Consistent marginals for the interacting cluster chain

Each site n ∈ ℤ has a spin ½, with Pauli matrices Xₙ, Yₙ, Zₙ, and

H = Σₙ [−XₙZₙ₊₁Xₙ₊₂ − Zₙ − 0.5 ZₙZₙ₊₁].

Bound the ground-state energy per site, e, by requiring a cluster's density matrix to look translation invariant.

Gaps and percentages come from the printed, rounded numbers, unless stated otherwise.

On sites 1…5, sharing each term equally among its copies gives

K = −(1/3) (X₁Z₂X₃ + X₂Z₃X₄ + X₃Z₄X₅) − (1/5) (Z₁ + Z₂ + Z₃ + Z₄ + Z₅) − (1/8) (Z₁Z₂ + Z₂Z₃ + Z₃Z₄ + Z₄Z₅),

whose translates add up to H. The sectors of K begin at −1.71194 for even parity of the number of steps down from all spins up and −1.384 for odd. So e ≥ −1.7120 (bounds are verified and rounded outwards). Averaged over translations, the true state has the same reduced density matrix (marginal) on sites 1…4 and on 2…5, and minimizing ⟨K⟩ under that condition raises the bound to −1.6619. To see what matters, each row below requires one more operator to have the same mean on all its copies in the cluster. Each was picked for its gain and simplicity, from up to 13 tried at that step.

operator | copies' means in the previous optimal density matrix | e ≥ | part of the full gain so far | lost if only this row is dropped (from unrounded values)
ZₙZₙ₊₂ | 0.88, 1.00, 0.88 | −1.6862 | 51% | 56%
Zₙ | 0.920, 0.888, 0.858, 0.888, 0.920 | −1.6636 | 97% | 15%
ZₙZₙ₊₁ | 0.836, 0.807, 0.807, 0.836 | −1.6620 | 99.8% | 3%

The multipliers of these conditions add terms that cancel between translates. Rounded, they give the certificate

K′ = −0.34 X₁Z₂X₃ − 0.32 X₂Z₃X₄ − 0.34 X₃Z₄X₅ + 0.06 Z₁ − 0.26 Z₂ − 0.6 Z₃ − 0.26 Z₄ + 0.06 Z₅ − 0.04 Z₁Z₂ − 0.21 Z₂Z₃ − 0.21 Z₃Z₄ − 0.04 Z₄Z₅ − 0.16 Z₁Z₃ + 0.32 Z₂Z₄ − 0.16 Z₃Z₅.

The sectors of K′ begin at −1.6638 for even parity and −1.633 for odd. So e ≥ −1.6638. The last row's −1.6620 uses the multipliers before rounding, and the full −1.6619 uses all the conditions, in separate certificates.

On sites 1…7, equal shares give −1.6796, and equal marginals on 1…6 and on 2…7 give −1.6410.

operator | copies' means in the previous optimal density matrix | e ≥ | part of the full gain so far | lost if only this row is dropped (from unrounded values)
Zₙ | 0.914, 0.932, 0.857, 0.878, 0.857, 0.932, 0.914 | −1.6566 | 60% | 34%
XₙZₙ₊₁Xₙ₊₂ | 0.38, 0.35, 0.26, 0.35, 0.38 | −1.6475 | 83% | 34%
ZₙZₙ₊₁ | 0.886, 0.826, 0.825, 0.825, 0.826, 0.886 | −1.6419 | 98% | 14%

Rounded, the multipliers of these conditions give

K″ = −0.245 X₁Z₂X₃ − 0.01 X₂Z₃X₄ − 0.49 X₃Z₄X₅ − 0.01 X₄Z₅X₆ − 0.245 X₅Z₆X₇ − 0.06 Z₁ + 0.125 Z₂ − 0.64 Z₃ + 0.145 Z₄ − 0.635 Z₅ + 0.125 Z₆ − 0.06 Z₇ + 0.005 Z₁Z₂ − 0.155 Z₂Z₃ − 0.1 Z₃Z₄ − 0.1 Z₄Z₅ − 0.155 Z₅Z₆ + 0.005 Z₆Z₇.

The sectors of K″ begin at −1.6422 for even parity and −1.637 for odd. So e ≥ −1.6422. The last row's −1.6419 uses the multipliers before rounding, and the full −1.6410 uses all the conditions, in separate certificates.

Matrix-product states of bond dimension χ give e ≤ −1.564 (χ = 2) and −1.630 (χ = 4 to 32). The best product state found has −1.500, so the correlation energy is about 0.130. The table's three lower bounds impose no condition, equal means for the terms of H, and equal marginals. The gap from the third to −1.630 is given relative to the correlation energy.

cluster | states | no condition | terms of H | marginals | gap | time
1, 2, 3 | 8 | −1.870 | −1.747 | −1.747 | 90% | 0.03 s
1…4 | 16 | −1.747 | −1.747 | −1.747 | 90% | 0.03 s
1…5 | 32 | −1.7120 | −1.665 | −1.6619 | 25% | 0.04 s
1…6 | 64 | −1.692 | −1.6619 | −1.6619 | 25% | 0.07 s
1…7 | 128 | −1.6796 | −1.6419 | −1.6410 | 8.5% | 0.5 s

Hence −1.6410 ≤ e ≤ −1.630. The lower bound comes from the marginals on sites 1…7, by a separate certificate that is not printed. On sites 1…7, operators outside H close 8% of the gap left at −1.6419.

uncertified mean | optimum on 5 spins | on 7 | trial state
XₙZₙ₊₁Xₙ₊₂ | 0.365 | 0.316 | 0.274
Zₙ | 0.892 | 0.908 | 0.926
ZₙZₙ₊₁ | 0.810 | 0.834 | 0.862
ZₙZₙ₊₂ | 0.892 | 0.901 | 0.922

The optimum has entropy 0.30 bits on sites 1…5 but 0.60 on 1…4, a drop that no translation-invariant state can have. On 1…7 the drop is 0.27 bits.

With coefficient g on O = ZₙZₙ₊₁, equal marginals within sites 1…6 and freshly optimized trial states with χ ≤ 16 give:

g | e ≥ | e ≤ | product state | gap | ⟨O⟩ at the optimum | in the trial state
−0.25 | −1.475 | −1.427 | −1.281 | 33% | 0.673 | 0.748
−0.5 | −1.6619 | −1.630 | −1.500 | 25% | 0.809 | 0.862
−0.75 | −1.875 | −1.853 | −1.750 | 21% | 0.882 | 0.914
−1 | −2.101 | −2.085 | −2.000 | 19% | 0.922 | 0.941
−1.5 | −2.5718 | −2.5635 | −2.5000 | 13% | 0.959 | 0.967